10 + 5 unequal charges on the sphere S³ with the Yukawa repulsion exp(−2r)/r

15 classical particles lie on the unit sphere in ℝ⁴: 10 of kind A with charge q = 1 and 5 of kind B with charge q = 6. A pair at chord distance r has the energy qq′ times exp(−2r)/r. Enclose the lowest total energy E₀.

Bounds are rounded outwards (lower ones down, upper ones up). Unless stated otherwise, gaps come from the printed bounds.

Write exp(−2r)/r as f(t), with t = x·y = 1 − r²/2. The zonal polynomials of S³ are P₁ = t, P₂ = (4t² − 1)/3, P₃ = 2t³ − t, P₄ = (16t⁴ − 12t² + 1)/5, … By the addition theorem, Σ_ij z_i z_j P_k(t_ij) ≥ 0 for any weights z.

First take z = q. Then any h = Σ c_k P_k ≤ f with c₁, c₂, … ≥ 0 gives E₀ ≥ [1600c₀ − 190h(1)]/2, as Σq = 40 and Σq² = 190. That is the Delsarte–Yudin problem for M = 160/19 ≈ 8.421 equal particles. If their low multipoles vanished, a particle's partners would have Σ t^j = M⟨t^j⟩ − 1, with the uniform average ⟨t^j⟩, that is −1, 1.1053, −1, 0.0526, … The best h of degree m touches f at the nodes t of their Gauss or Radau rule, with weights w, and proves 95 Σ w f. The table uses the unrounded t and w.
m | t (w) | f(t) | lower bound
1 | −0.135 (7.42) | 0.03262 | 22.99
2 | −1 (1.1), 0.016 (6.32) | 0.009158, 0.04313 | 26.84
3 | −0.911 (1.32), 0.034 (6.1) | 0.01025, 0.04462 | 27.13

A single h touches f at the same t for all pairs, whatever their charges. Instead give pairs of the kinds a and b their own h_ab = c_ab + Σ G_k[a, b] P_k ≤ f. If the matrices G_k are positive semidefinite, each multipole term T_k = ½ Σ_ij q_i q_j G_k[a_i, a_j] P_k(t_ij) is nonnegative, and E is a constant plus Σ_pairs qq′(f − h_ab) + Σ T_k. A certificate of degree 4, checked in interval arithmetic, is
h_AA = 0.085138 + 0.17965 P₁ + 0.18275 P₂ + 0.12721 P₃ + 0.04812 P₄
h_AB = 0.06896 + 0.11933 P₁ + 0.08643 P₂ + 0.03075 P₃ − 0.00022 P₄
h_BB = 0.054972 + 0.07927 P₁ + 0.04088 P₂ + 0.00744 P₃ + 0.00001 P₄
The G_k pass an exact positivity test, with determinants 1.2×10⁻⁶, 6.8×10⁻⁷, 8.8×10⁻⁷, 4.3×10⁻⁷. The constant is qq′c_ab for each pair, less ½q² Σ_k G_k[a, a] for each particle:
E₀ ≥ 45 × 0.085138 + 300 × 0.06896 + 360 × 0.054972 − 5 × 0.53773 − 90 × 0.1276 = 30.13648.

Semidefinite programs give the best certificates. The middle columns are the dual optimum's nearest shell with at least 0.05 partners, as t (partners), and are uncertified.
degree | A around A | A around B | B around B | lower bound | seconds
1 | 0.058 (9) | −0.07 (10) | −0.21 (4) | 23.41 | 0.06
2 | 0.325 (8.38) | 0.123 (7.61) | −0.123 (3.81) | 27.97 | 0.1
4 | 0.57 (3.9) | 0.225 (7.1) | −0.128 (3.57) | 30.139 | 0.2
5 | 0.576 (3.23) | 0.251 (6.99) | −0.114 (3.3) | 30.379 | 0.2
9 | 0.576 (3.23) | 0.251 (6.99) | −0.114 (3.3) | 30.379 | 0.3
16 | 0.576 (3.24) | 0.251 (6.99) | −0.114 (3.3) | 30.379 | 0.4

The best of 800 numerical descents has its nearest pairs in these ranges (up to four in a row).
pairs | t (partners) | energy of all such pairs
A around A | 0.68 to 0.5 (3), 0.11 to −0.03 (1.6), −0.13 (0.4), −0.28 to −0.3 (0.8) | 3.571
A around B | 0.34 to 0.17 (6), 0.1 to 0.03 (1), −0.38 (0.4), −0.56 to −0.64 (1.6) | 16.088
B around B | −0.09 to −0.1 (3.2), −0.7 (0.4), −0.81 (0.4) | 10.930
So 30.379 ≤ E₀ ≤ 30.589. Relative to the upper bound, the gap is 11% with a single h of degree 3, and with matrices 23% at degree 1, 8.6% at 2, 1.5% at 4, 0.69% at 5, 0.69% at 9 and 0.69% at 16.

From unrounded values, the last gap comes from f − h on AB pairs (42%), f − h on AA pairs (22%), T₅ (16%), T₃ (7%) and other terms, each no larger (13% in all). In the degree-16 certificate, the top eigenvectors of G₁, G₂, …, times the charges, weight a B 3.86, 2.72, 1.32, −0.17, −1.38 times as much as an A, against the charge ratio 6.